Tsirelson's bound for a Bell operator with 6 + 4 observables

Hermitian operators Aᵢ on one system and Bⱼ on another all square to 1. Let E₀ be the least mean of H over all such operators and all states. Does the bound for numbers ±1 still hold?
  (a) H = A₁(B₁ + B₂ + B₃ + B₄) + A₂(B₁ + B₂ + B₄) + A₃(B₁ − B₃ + B₄) + A₄(B₁ − B₄) + A₅(B₂ − B₃ − B₄) + A₆(B₂ + B₃ − B₄)
  (b) H = A₁(B₁ + B₂ + B₃ + B₄) + A₂(B₁ + B₂ − B₄) + A₃(B₁ − B₃ − B₄) + A₄(B₁ + B₄) + A₅(B₂ + B₃ − B₄) + A₆(B₂ − B₃ + B₄)
  (c) H = A₁(2B₁ + 2B₂ + B₃ + B₄) + A₂(B₁ − 2B₂ − B₄) + A₃(B₁ + 2B₃ + B₄) + A₄(2B₁ − 2B₄) + A₅(B₂ − B₃ + 2B₄) + A₆(2B₂ + 2B₃ − B₄)

Bounds are rounded outwards (lower ones down, upper ones up). Percentages come from the rounded numbers as printed.

(a) Write H = Σ AᵢCᵢ. With numbers ±1, the best A's give −Σ|Cᵢ|, and B₁ = 1 loses nothing. The signs of the B's give Σ|Cᵢ| = 10 for ++++, 10 for +++−, 10 for ++−+, 8 for ++−−, 8 for +−++, 6 for +−+−, 8 for +−−+, 8 for +−−−. So classically H ≥ −10.

For operators, with braces for anticommutators,
  C₁² = 4 + {B₁, B₂} + {B₁, B₃} + {B₁, B₄} + {B₂, B₃} + {B₂, B₄} + {B₃, B₄}
  C₂² = 3 + {B₁, B₂} + {B₁, B₄} + {B₂, B₄}
  C₃² = 3 − {B₁, B₃} + {B₁, B₄} − {B₃, B₄}
  C₄² = 2 − {B₁, B₄}
  C₅² = 3 − {B₂, B₃} − {B₂, B₄} + {B₃, B₄}
  C₆² = 3 + {B₂, B₃} − {B₂, B₄} − {B₃, B₄}
Weights are chosen roughly in proportion to 1/√⟨Cᵢ²⟩ at a numerical minimum of ⟨H⟩. The anticommutators cancel or fit into squares: W = 2C₁² + 3C₂² + 3C₃² + 6C₄² + 4C₅² + 3C₆² = 59 + 5{B₁, B₂} − {B₁, B₃} + 2{B₁, B₄} + {B₂, B₃} − 2{B₂, B₄} = 71 − [(B₁ − B₂ + B₃)² + (−2B₁ + 2B₂ + B₄)²] ≤ 71. As ⟨AᵢCᵢ⟩² ≤ ⟨Cᵢ²⟩, Cauchy–Schwarz gives ⟨H⟩² ≤ (1/2 + 1/3 + 1/3 + 1/6 + 1/4 + 1/3)·71 = 1633/12, and E₀ ≥ −11.6655.

In a singlet, spin components along unit vectors a and b have the mean product −a·b, so an Aᵢ along Cᵢ gives minus its length. With Pauli matrices Z and X, take B₁ = Z, B₂ = (3/5)Z + (4/5)X, B₃ = (4/5)Z + (3/5)X, B₄ = (3/5)Z − (4/5)X. Then
  C₁ = 3Z + (3/5)X, of length 3√26/5
  C₂ = (11/5)Z, of length 11/5
  C₃ = (4/5)Z − (7/5)X, of length √65/5
  C₄ = (2/5)Z + (4/5)X, of length 2√5/5
  C₅ = −(4/5)Z + X, of length √41/5
  C₆ = (4/5)Z + (11/5)X, of length √137/5
and ⟨H⟩ ≤ −11.3878, which breaks the classical bound.

Hence −11.6655 ≤ E₀ ≤ −11.3878, a gap of 20% of the trial state's violation of the classical bound (11.3878 − 10 = 1.3878).

(b) The signs of the B's give Σ|Cᵢ| = 10 for ++++, 10 for +++−, 10 for ++−+, 8 for ++−−, 8 for +−++, 6 for +−+−, 8 for +−−+, 8 for +−−−. So classically H ≥ −10.

For operators,
  C₁² = 4 + {B₁, B₂} + {B₁, B₃} + {B₁, B₄} + {B₂, B₃} + {B₂, B₄} + {B₃, B₄}
  C₂² = 3 + {B₁, B₂} − {B₁, B₄} − {B₂, B₄}
  C₃² = 3 − {B₁, B₃} − {B₁, B₄} + {B₃, B₄}
  C₄² = 2 + {B₁, B₄}
  C₅² = 3 + {B₂, B₃} − {B₂, B₄} − {B₃, B₄}
  C₆² = 3 − {B₂, B₃} + {B₂, B₄} − {B₃, B₄}
Then W = 3C₁² + 3C₂² + 5C₃² + 5C₄² + 4C₅² + 4C₆² = 70 + 6{B₁, B₂} − 2{B₁, B₃} + 3{B₂, B₃} = 84 − [(2B₁ − 3B₂ + B₃)²] ≤ 84. So ⟨H⟩² ≤ (1/3 + 1/3 + 1/5 + 1/5 + 1/4 + 1/4)·84 = 658/5, and E₀ ≥ −11.4718.

Take B₁ = Z, B₂ = Z, B₃ = X, B₄ = −X. Then
  C₁ = 2Z, of length 2
  C₂ = 2Z + X, of length √5
  C₃ = Z, of length 1
  C₄ = Z − X, of length √2
  C₅ = Z + 2X, of length √5
  C₆ = Z − 2X, of length √5
and ⟨H⟩ = −3 − √2 − 3√5 ≤ −11.1224, which breaks the classical bound.

Hence −11.4718 ≤ E₀ ≤ −11.1224, a gap of 31% of the trial state's violation of the classical bound (11.1224 − 10 = 1.1224).

(c) The signs of the B's give Σ|Cᵢ| = 17 for ++++, 17 for +++−, 11 for ++−+, 9 for ++−−, 9 for +−++, 15 for +−+−, 9 for +−−+, 17 for +−−−. So classically H ≥ −17.

For operators,
  C₁² = 10 + 4{B₁, B₂} + 2{B₁, B₃} + 2{B₁, B₄} + 2{B₂, B₃} + 2{B₂, B₄} + {B₃, B₄}
  C₂² = 6 − 2{B₁, B₂} − {B₁, B₄} + 2{B₂, B₄}
  C₃² = 6 + 2{B₁, B₃} + {B₁, B₄} + 2{B₃, B₄}
  C₄² = 8 − 4{B₁, B₄}
  C₅² = 6 − {B₂, B₃} + 2{B₂, B₄} − 2{B₃, B₄}
  C₆² = 9 + 4{B₂, B₃} − 2{B₂, B₄} − 2{B₃, B₄}
Then W = 3C₁² + 5C₂² + 5C₃² + 4C₄² + 5C₅² + 4C₆² = 188 + 2{B₁, B₂} + 16{B₁, B₃} − 10{B₁, B₄} + 17{B₂, B₃} + 18{B₂, B₄} − 5{B₃, B₄} = 277 − [(1/5)(10B₁ − B₂ − 8B₃ + 5B₄)² + (1/12)(−17B₂ + 13B₃ + 12B₄)² + (1/420)(−11B₂ + 7B₃)² + (3/7)B₂²] ≤ 277. So ⟨H⟩² ≤ (1/3 + 1/5 + 1/5 + 1/4 + 1/5 + 1/4)·277 = 11911/30, and E₀ ≥ −19.9257.

Take B₁ = Z, B₂ = (5/13)Z + (12/13)X, B₃ = (12/13)Z + (5/13)X, B₄ = −(5/13)Z + (12/13)X. Then
  C₁ = (43/13)Z + (41/13)X, of length √3530/13
  C₂ = (8/13)Z − (36/13)X, of length 4√85/13
  C₃ = (32/13)Z + (22/13)X, of length 2√377/13
  C₄ = (36/13)Z − (24/13)X, of length 12√13/13
  C₅ = −(17/13)Z + (31/13)X, of length 25√2/13
  C₆ = 3Z + (22/13)X, of length √2005/13
and ⟨H⟩ ≤ −19.8864, which breaks the classical bound.

Hence −19.9257 ≤ E₀ ≤ −19.8864, a gap of 1.4% of the trial state's violation of the classical bound (19.8864 − 17 = 2.8864).